Second-order bounds on the C6–C11 π bond order in chromone

Chromone, C₉H₆O₂, has the SMILES O=c1ccoc2ccccc12, whose order numbers its heavy atoms. It is held planar, with these (y, z) in Å: O1 (−2.20, 1.93), C2 (−1.02, 1.61), C3 (0.09, 2.57), C4 (1.37, 2.16), O5 (1.76, 0.87), C6 (0.80, −0.11), C7 (1.25, −1.44), C8 (0.32, −2.46), C9 (−1.06, −2.18), C10 (−1.49, −0.86), C11 (−0.57, 0.19). Hydrogens lie on the outer bisectors, with C–H = 1.09 Å. Ĥ is the Coulomb Hamiltonian of 8 of its 12 valence π electrons (68 electrons in all are frozen) in 8 orbitals: π₃² π₄² π₅² π₆² of Hartree–Fock (RHF) in 6-31G, and the lowest 4 of the 5 virtual π combinations closest to the STO-3G space. Its rounded integrals define a finite-basis problem, not the continuum one. Energies are in Eh, with totals counted from E(RHF) = −493.823 Eh. The Fock levels are π₃ −0.509, π₄ −0.388 (32% on C3), π₅ −0.361 (29% on C11), π₆ −0.336 (24% on C9), π₇ 0.140 (24% on C2), π₈ 0.194 (26% on C6), π₉ 0.227 and π₁₀ 0.346 (24% on C2). Percentages are uncertified weights of orbitals on atoms and, below, of vectors in excitations i → a of the RHF determinant (only the largest are listed).

ψ is the lowest of 1764 ¹A′ states (in Cs), and A is the C6–C11 π bond order, ½(u†v + v†u) summed over spin, for their atomic p_x orbitals u and v. Operators are projected on these states. Atomic orbitals are the valence STO-3G functions, projected on all valence π orbitals, inactive ones included, and Löwdin-orthogonalized. Enclose ⟨A⟩ in ψ with a width quadratic in the error of the trial states φ: configuration interaction truncated by excitation rank. A sharp floor under the second level may be used. Bounds are rounded outwards. Widths are taken from the printed bounds; other table entries, intermediate steps and diagnostics use unrounded values.

As exceptions, shares of the width and ratios quoted in the text come from the printed numbers. The bound s on the sine of φ's angle to ψ is rounded up.

The one-electron matrix of A has the rounded eigenvalues −0.304, 0 (×6), 0.379, and the frozen electrons add 0.181. Filling the unrounded ones from either end with 4 pairs gives A₋ = −0.43 ≤ A ≤ A₊ = 0.94. The second ¹A′ level (47% π₆ → π₇), rounded down, is β = 0.196. A verified Cholesky factorization of Ĥ − β plus a rank-one term proves that only ψ lies below it (this step needs the whole matrix, and is not timed below). Let E and a be the means in φ, r = (Ĥ − E)φ, σ = ‖r‖ and f = (A − a)φ. By Temple and Eckart, the sine of φ's angle to ψ is at most s = σ/√(σ² + (β − E)²).

For x ⊥ φ, subtracting [Ĥ, |x⟩⟨φ| − |φ⟩⟨x|] from A leaves ⟨A⟩ unchanged since ψ is an eigenstate (the hypervirial theorem). In φ, the mean becomes a′ = a − 2⟨r, x⟩ and the spread ρ = ‖f − Kx‖, where K is Ĥ − E projected off φ. Splitting ψ along and across φ then puts ⟨A⟩ between a′ ∓ 2sρ + s²(A∓ − a′ ∓ 2σ‖x‖), and solving Kx ≈ f removes the term linear in s.

CISDTQ5 has E = −0.0674 and σ = 0.01173, so s = 0.01173/√(0.01173² + 0.2634²) < 0.0446. It has a = 0.61754, ‖f‖ = 0.3233 and ⟨r, f⟩ = 1.59×10⁻⁶. On f, K has mean 0.43018 and root mean square 0.47552, so the best multiple is x = (0.43018/0.47552²) f = 1.90 f, with ρ = 0.3233×√(1 − (0.43018/0.47552)²) ≈ 0.138. With x minimizing ρ among m vectors f, Kf, …:
m | ms | ρ | ‖x‖ | a′ | 2sρ | lower | upper
0 | – | 0.323 | 0 | 0.61754 | 0.0288 | 0.586 | 0.647
1 | 10 | 0.138 | 0.615 | 0.61753 | 0.0123 | 0.603 | 0.631
2 | 20 | 0.0657 | 0.824 | 0.61726 | 0.00585 | 0.609 | 0.624
4 | 32 | 0.0227 | 0.913 | 0.61750 | 0.00202 | 0.6133 | 0.6203
8 | 46 | 0.00263 | 0.935 | 0.61747 | 0.000234 | 0.6151 | 0.6184
16 | 66 | 2.32×10⁻⁵ | 0.935 | 0.61747 | 2.07×10⁻⁶ | 0.6153 | 0.6182

At m = 16 the bounds are 0.61747 − 2.07×10⁻⁶ − 0.00198×(1.047 + 0.022) and 0.61747 + 2.07×10⁻⁶ + 0.00198×(0.323 + 0.022). The two terms in ρ are then 0.14% of the width, against 94% at m = 0. The last x is 31% π₅ → π₈, 16% π₆ → π₉ and 13% π₅ → π₉, and its largest contributions to a′ − a are −2.0×10⁻⁵ (π₄² π₅² π₆² → π₇² π₈² π₉²), −5.7×10⁻⁶ (π₃ π₄² π₅² π₆ → π₇² π₈² π₉ π₁₀) and −4.2×10⁻⁶ (π₃ π₄² π₅ π₆² → π₇ π₈² π₉² π₁₀).

Diagonalization gives 0.617452, from which these errors are counted. Each row uses the first m within 15% of its best width (before clipping to A's range), and the last column divides its width by 0.0147, the distance from RHF's 0.6322 to the uncertified true 0.6175 (A₋ or A₊ marks a bound no better than that):
φ | dimension | σ | s | error of a | of the last a′ | width at m = 0 | m used | lower | upper | relative width
RHF | 1 | 0.227 | 0.757 | 0.015 | 0.019 | 1.4 | 1 | −0.4 | A₊ | 91
CISD | 153 | 0.0769 | 0.285 | 0.0032 | 0.0013 | 0.48 | 8 | 0.52 | 0.66 | 9.5
CISDT | 569 | 0.0710 | 0.264 | 0.0026 | 0.0010 | 0.45 | 8 | 0.53 | 0.66 | 8.8
CISDTQ | 1195 | 0.0144 | 0.0546 | 0.00013 | 2.8×10⁻⁵ | 0.075 | 8 | 0.6139 | 0.6189 | 0.34
CISDTQ5 | 1611 | 0.0117 | 0.0446 | 8.7×10⁻⁵ | 1.7×10⁻⁵ | 0.061 | 16 | 0.6153 | 0.6182 | 0.20
CISDTQ56 | 1747 | 0.00105 | 0.00399 | 8.3×10⁻⁷ | 8.7×10⁻⁸ | 0.0053 | 16 | 0.617435 | 0.617458 | 0.0016

From CISD to CISDTQ56, s falls 71-fold, the plain width 91-fold and the corrected one 6100-fold. The RHF value, 0.6322449, is first excluded by CISDTQ, and CISDTQ56 proves that correlation in this space lowers ⟨A⟩ by 0.014786 to 0.014810. Of the uncertified shift, −0.0147, changes of occupation (chiefly π₄ −0.055, π₅ −0.055, π₆ −0.058, π₇ +0.053 and π₈ +0.057) supply −0.0186. The other 0.0039 is off-diagonal, A_pq times the density matrix, with its largest terms from π₆–π₉ (2×0.0813×0.0142 ≈ 0.0023), π₅–π₈ (2×0.118×0.00632 ≈ 0.0015) and π₄–π₇ (2×0.0241×0.0226 ≈ 0.0011).